The third gap of the optical superlattice −2 cos 2x + 1.5 cos 4x + 1.5 cos 6x

An atom on the infinite line has H = −d²/dx² + V with V = −2 cos 2x + 1.5 cos 4x + 1.5 cos 6x, of period π, in recoil units. Bound the gap between bands 3 and 4.

Bounds are rounded outwards (lower ones down, upper ones up). Percentages, and bounds on the gap for this V, come from the printed numbers.

V is even, so by Floquet theory gap n lies between the levels aₙ and bₙ that grow out of cos nx and sin nx. Here they are a₃ and b₃, of antiperiod π. Subdividing the period proves V ≥ v = −3.28, against −5 from the amplitudes alone.

a₃ is the second level among cos x, cos 3x, cos 5x, …, where
V cos x = −cos x − 0.25 cos 3x + 1.5 cos 5x + 0.75 cos 7x
V cos 3x = −0.25 cos x + 0.75 cos 3x − cos 5x + 0.75 cos 7x + 0.75 cos 9x
V cos 5x = 1.5 cos x − cos 3x − cos 7x + 0.75 cos 9x + 0.75 cos 11x
Twice the mean of f(H − E)g, for f and g up to cos 5x, is the matrix

  [−E, −0.25, 1.5]
  [−0.25, 9.75 − E, −1]
  [1.5, −1, 25 − E]

At E = 9.688 its pivots in Gaussian elimination (exact in sign) are −9.69, 0.0685 and −0.218. As two are negative, min–max gives a₃ < 9.688. On the omitted waves H − E ≥ q² + v − E, where q ≥ 7 is the wave number. So the Schur complement is at least the matrix minus Σ uuᵀ/(q² + v − E), with u each wave's column of couplings. For the lower bound take E = 9.665:

omitted | u | denominator
cos 7x | (0.75, 0.75, −1) | 49 − 3.28 − 9.665 = 36.055
cos 9x | (0, 0.75, 0.75) | 81 − 3.28 − 9.665 = 68.055
cos 11x | (0, 0, 0.75) | 121 − 3.28 − 9.665 = 108.055

The entries that change are
(1, 1): −9.665 − 0.5625/36.055 ≈ −9.68060116
(1, 2): −0.25 − 0.5625/36.055 ≈ −0.26560116
(1, 3): 1.5 + 0.75/36.055 ≈ 1.52080155
(2, 2): 0.085 − 0.5625/36.055 − 0.5625/68.055 ≈ 0.06113346
(2, 3): −1 + 0.75/36.055 − 0.5625/68.055 ≈ −0.98746382
(3, 3): 15.335 − 1/36.055 − 0.5625/68.055 − 0.5625/108.055 ≈ 15.29379354

The pivots become −9.68, 0.0684 and 0.0515. As only one is negative, a₃ ≥ 9.665.

b₃ is the second level among sin x, sin 3x, sin 5x, …, where
V sin x = sin x − 1.75 sin 3x + 0.75 sin 7x
V sin 3x = −1.75 sin x − 0.75 sin 3x − sin 5x + 0.75 sin 7x + 0.75 sin 9x
V sin 5x = −sin 3x − sin 7x + 0.75 sin 9x + 0.75 sin 11x
Up to sin 5x the matrix is

  [2 − E, −1.75, 0]
  [−1.75, 8.25 − E, −1]
  [0, −1, 25 − E]

At E = 8.65 its pivots are −6.65, 0.0605 and −0.172. As two are negative, b₃ < 8.65. For the lower bound take E = 8.634:

omitted | u | denominator
sin 7x | (0.75, 0.75, −1) | 49 − 3.28 − 8.634 = 37.086
sin 9x | (0, 0.75, 0.75) | 81 − 3.28 − 8.634 = 69.086
sin 11x | (0, 0, 0.75) | 121 − 3.28 − 8.634 = 109.086

The entries that change are
(1, 1): −6.634 − 0.5625/37.086 ≈ −6.64917
(1, 2): −1.75 − 0.5625/37.086 ≈ −1.76517
(1, 3): 0 + 0.75/37.086 ≈ 0.02022
(2, 2): −0.384 − 0.5625/37.086 − 0.5625/69.086 ≈ −0.40731
(2, 3): −1 + 0.75/37.086 − 0.5625/69.086 ≈ −0.98792
(3, 3): 16.366 − 1/37.086 − 0.5625/69.086 − 0.5625/109.086 ≈ 16.32574

The pivots become −6.65, 0.0613 and 0.229. As only one is negative, b₃ ≥ 8.634.

So 1.015 ≤ a₃ − b₃ ≤ 1.054. With other numbers of waves in each sector:

waves | b₃ | a₃ | uncertainty/gap | time
2 | [8.619, 8.707] | [9.64, 9.76] | 20% | 2 ms
3 | [8.634, 8.650] | [9.665, 9.688] | 3.8% | 2 ms
4 | [8.6350, 8.6439] | [9.6658, 9.6757] | 1.8% | 2 ms
5 | [8.635420, 8.635442] | [9.666301, 9.666327] | 0.0047% | 2 ms
6 | [8.6354206, 8.6354228] | [9.6663026, 9.6663059] | 0.00053% | 2 ms

The gap therefore lies in [1.0308798, 1.0308853].

Perturbatively, a₃ − b₃ is about twice the amplitude for scattering from wave number −3 to 3. Keeping only forward steps:
−3 → −1 → 1 → 3: (−1)×(−1)×(−1)/(8×8) ≈ −0.0156
−3 → −1 → 3: (−1)×0.75/8 ≈ −0.0938
−3 → 1 → 3: 0.75×(−1)/8 ≈ −0.0938
−3 → 3: 0.75
Twice their sum is about 1.09, which is 1.06 times the true value.

Changing one amplitude:

amplitude of cos 6x | a₃ − b₃
−1.5 | [−1.82, −1.81]
0 | [−0.389, −0.388]
0.75 | [0.322, 0.323]
1.5 | [1.03, 1.04]
3 | [2.44, 2.45]
4.5 | [3.83, 3.84]

The change of sign proves that gap 3 closes for some amplitude between 0 and 0.75.